Choosing moments to bound the energy of perylene in the Pariser–Parr–Pople model

The molecule is C₂₀H₁₂, with the SMILES c1cc2cccc3c4cccc5cccc(c(c1)c23)c54. Its 20 carbons, numbered in that order, have one π orbital each, and the 24 bonds are 1–2–…–18, 1–18, 3–19, 7–19, 8–20, 12–20, 16–20 and 17–19. The Hamiltonian is H = −Σ tᵢⱼhᵢⱼ + U Σ nᵢ↑nᵢ↓ + Σ Vᵢⱼ(nᵢ − 1)(nⱼ − 1), where hᵢⱼ = Σσ (c†ᵢσ cⱼσ + h.c.) hops along a bond. The hopping tᵢⱼ is 2.2 eV on 7–8 and 16–17, and 2.4 eV on the other bonds, with U = 11.13 eV. The geometry is idealized as flat, with bonds of 1.4 Å and regular rings. The last sum has each pair of atoms once. At r Å apart, Vᵢⱼ is the Mataga–Nishimoto form U/(1 + Ur/14.4) rounded to 0.01 eV, which at the shortest distances gives 5.35 eV at 1.40 Å, 3.87 eV at 2.425 Å and 3.52 eV at 2.80 Å.

E₀ is the lowest energy of this finite lattice model with 20 π electrons. Which of 11 families of constraints raise a lower bound on it most?

Bounds are rounded outwards (lower ones down, upper ones up), and in the table of candidates, shares between 1.5% and 2% are rounded down. Unless stated otherwise, gaps and percentages come from the printed numbers.

The Hückel levels are ±6.132, ±5.253, ±4.428, ±3.776, ±3.688, ±2.455, ±2.400 (twice), ±2.332 and ±0.871 eV, so 20 free electrons close a shell below a gap of 1.742 eV, at a total of −67.47 eV. With the interaction, the best determinant found, which breaks spin symmetry with |n↑ − n↓| up to 0.48, gives E₀ ≤ −37.693 eV, and a matrix-product state of bond dimension 200 gives E₀ ≤ −41.922 eV. Their difference, 4.229 eV, serves as the correlation energy.

A ground state makes the matrix ⟨A†B⟩ positive semidefinite for A, B in any list of operators, and has ⟨A†(Σnᵢ − 20)⟩ = 0, so the least ⟨H⟩ under these conditions is a lower bound. The first list has 1, cᵢσ, nᵢ, nᵢ↑nᵢ↓, cᵢ↑cᵢ↓, the spins Sᵢ and their adjoints. Averaging over spin rotations, particle–hole conjugation and the four permutations of the atoms that preserve H leaves 261 unknown moments, and the bound is −67.469 eV, which up to rounding is no better than dropping the interaction. No state has the optimal moments found. They make atom 1 empty, single and double with probabilities p₀ = 0.000, p₁ = 1.000 and p₂ = 0.000, for which Cauchy–Schwarz limits √(⟨h₁₂⟩² + ⟨h₁,₁₈⟩²) to √(8p₁)(√p₀ + √p₂) = 0.00, yet they have √(1.419² + 1.251²) = 1.89.

At atom 3 the equations of motion are
  [c₃↑, H] = −2.4c₂↑ − 2.4c₄↑ − 2.4c₁₉↑ + 11.13n₃↓c₃↑ + φc₃↑,
  [n₃↓c₃↑, H] = 11.13n₃↓c₃↑ + φn₃↓c₃↑ − 2.4(n₃↓c₂↑ − S⁻₃c₂↓ + c†₂↓c₃↑c₃↓) − 2.4(n₃↓c₄↑ − S⁻₃c₄↓ + c†₄↓c₃↑c₃↓) − 2.4(n₃↓c₁₉↑ − S⁻₃c₁₉↓ + c†₁₉↓c₃↑c₃↓),
where φ = 5.35(n₂ − 1) + 5.35(n₄ − 1) + 5.35(n₁₉ − 1) + 3.87(n₁ − 1) + … is the potential of the other atoms.
They suggest some of these 11 candidates, each taken together with adjoints, spin-rotated images and i ↔ j:
- Hubbard operators: nᵢ↓cᵢ↑ on the 20 atoms
- spin-flip hops: c†ᵢ↑cⱼ↓ on the 24 bonds
- triplet pairs: cᵢ↑cⱼ↑ on the 24 bonds
- spin-dressed electrons: Sᶻᵢcⱼ↑ + S⁻ᵢcⱼ↓ on the 24 bonds
- pair-dressed holes: c†ⱼ↓cᵢ↑cᵢ↓ on the 24 bonds
- spin twists: Sᵢ×Sⱼ on the 24 bonds
- distant spin dressings: Sᶻᵢcₖ↑ + S⁻ᵢcₖ↓ on the 36 pairs i, k two bonds apart
- distant pair dressings: c†ₖ↓cᵢ↑cᵢ↓ on the 36 pairs i, k two bonds apart
- two-site density matrices: ρ ⪰ 0 on the 24 bonds
- three-site density matrices: ρ ⪰ 0 on the 36 connected triples
- stationarity conditions: ⟨[H, A†B]⟩ = 0, true of any eigenstate, for A and B of the form cᵢ↑ or nᵢ↓cᵢ↑

Each round tries every candidate left. The table gives the share of the remaining gap that it closes, and the best is kept. A row ends when its family is kept, and too large means over 3500 moments. Nothing tried in round 6 reaches 2%, so we stop there. Figures for sets whose bounds aren't printed use unrounded values.

candidate | round 1 | round 2 | round 3 | round 4 | round 5 | round 6
Hubbard operators | 70%
spin-flip hops | <0.1% | 0% | 1% | 0% | 0.5% | 0.2%
triplet pairs | 0% | 0% | <0.1% | 0% | 0% | 0%
spin-dressed electrons | 0% | 13% | 25%
pair-dressed holes | 32% | 1.8% | 10% | 5% | 6%
spin twists | 0% | 0% | <0.1% | 0% | 0.2% | <0.1%
distant spin dressings | 0% | 7% | 13% | 5%
distant pair dressings | 0% | 8% | 6% | 2% | too large | too large
two-site density matrices | 21% | 1.7% | 0% | 0% | 0% | 0%
three-site density matrices | 55% | 25%
stationarity conditions | 0% | 0% | 0% | 0% | 0% | 0%

round | added | moments | largest block | seconds for the kept set | E₀ ≥ | gap/correlation energy
1 | Hubbard operators | 338 | 12 | 0.1 | −49.601 | 182%
2 | three-site density matrices | 654 | 12 | 1.2 | −47.657 | 136%
3 | spin-dressed electrons | 968 | 25 | 1.7 | −46.221 | 102%
4 | distant spin dressings | 1987 | 43 | 7.6 | −45.986 | 96%
5 | pair-dressed holes | 2882 | 56 | 20 | −45.745 | 90%

The spin-dressed electrons work together with the Hubbard operators: they raise the bound by under 0.001 eV in round 1, but by 0.983 eV in round 2. Once the Hubbard operators are in, the gain from three-site density matrices falls from 14.100 eV to 1.944 eV. Leaving one family out of the final set multiplies its gap by 1.36 (Hubbard operators), 1.68 (three-site density matrices), 1.23 (spin-dressed electrons), 1.07 (distant spin dressings) and 1.06 (pair-dressed holes).

Here are some uncertified moments of the optima found, beside the symmetry-averaged trial state's. Spin correlations are left out where the energy needn't fix them yet.

moment | round 1 | round 2 | round 5 | trial state
⟨n₁↑n₁↓⟩ | 0.156 | 0.156 | 0.166 | 0.163
⟨n₂↑n₂↓⟩ | 0.140 | 0.145 | 0.160 | 0.158
⟨n₃↑n₃↓⟩ | 0.178 | 0.180 | 0.186 | 0.184
⟨n₆↑n₆↓⟩ | 0.148 | 0.146 | 0.162 | 0.162
⟨n₇↑n₇↓⟩ | 0.167 | 0.172 | 0.182 | 0.174
⟨n₁₉↑n₁₉↓⟩ | 0.173 | 0.174 | 0.188 | 0.185
⟨h₁₂⟩ | 1.269 | 1.266 | 1.294 | 1.321
⟨h₁,₁₈⟩ | 1.226 | 1.197 | 1.173 | 1.113
⟨h₂₃⟩ | 1.062 | 1.075 | 1.052 | 0.998
⟨h₃,₁₉⟩ | 1.011 | 0.993 | 1.002 | 1.039
⟨h₆₇⟩ | 1.161 | 1.161 | 1.196 | 1.249
⟨h₇₈⟩ | 0.834 | 0.848 | 0.785 | 0.634
⟨h₇,₁₉⟩ | 1.020 | 1.027 | 1.025 | 0.978
⟨S₁·S₂⟩ | – | −0.303 | −0.287 | −0.313
⟨S₁·S₁₈⟩ | – | −0.292 | −0.238 | −0.223
⟨S₂·S₃⟩ | – | −0.274 | −0.183 | −0.174
⟨S₃·S₁₉⟩ | – | −0.249 | −0.149 | −0.176
⟨S₆·S₇⟩ | – | −0.296 | −0.240 | −0.276
⟨S₇·S₈⟩ | – | −0.254 | −0.103 | −0.070

With the multipliers checked in interval arithmetic, the families kept give −45.745 ≤ E₀ ≤ −41.922 eV.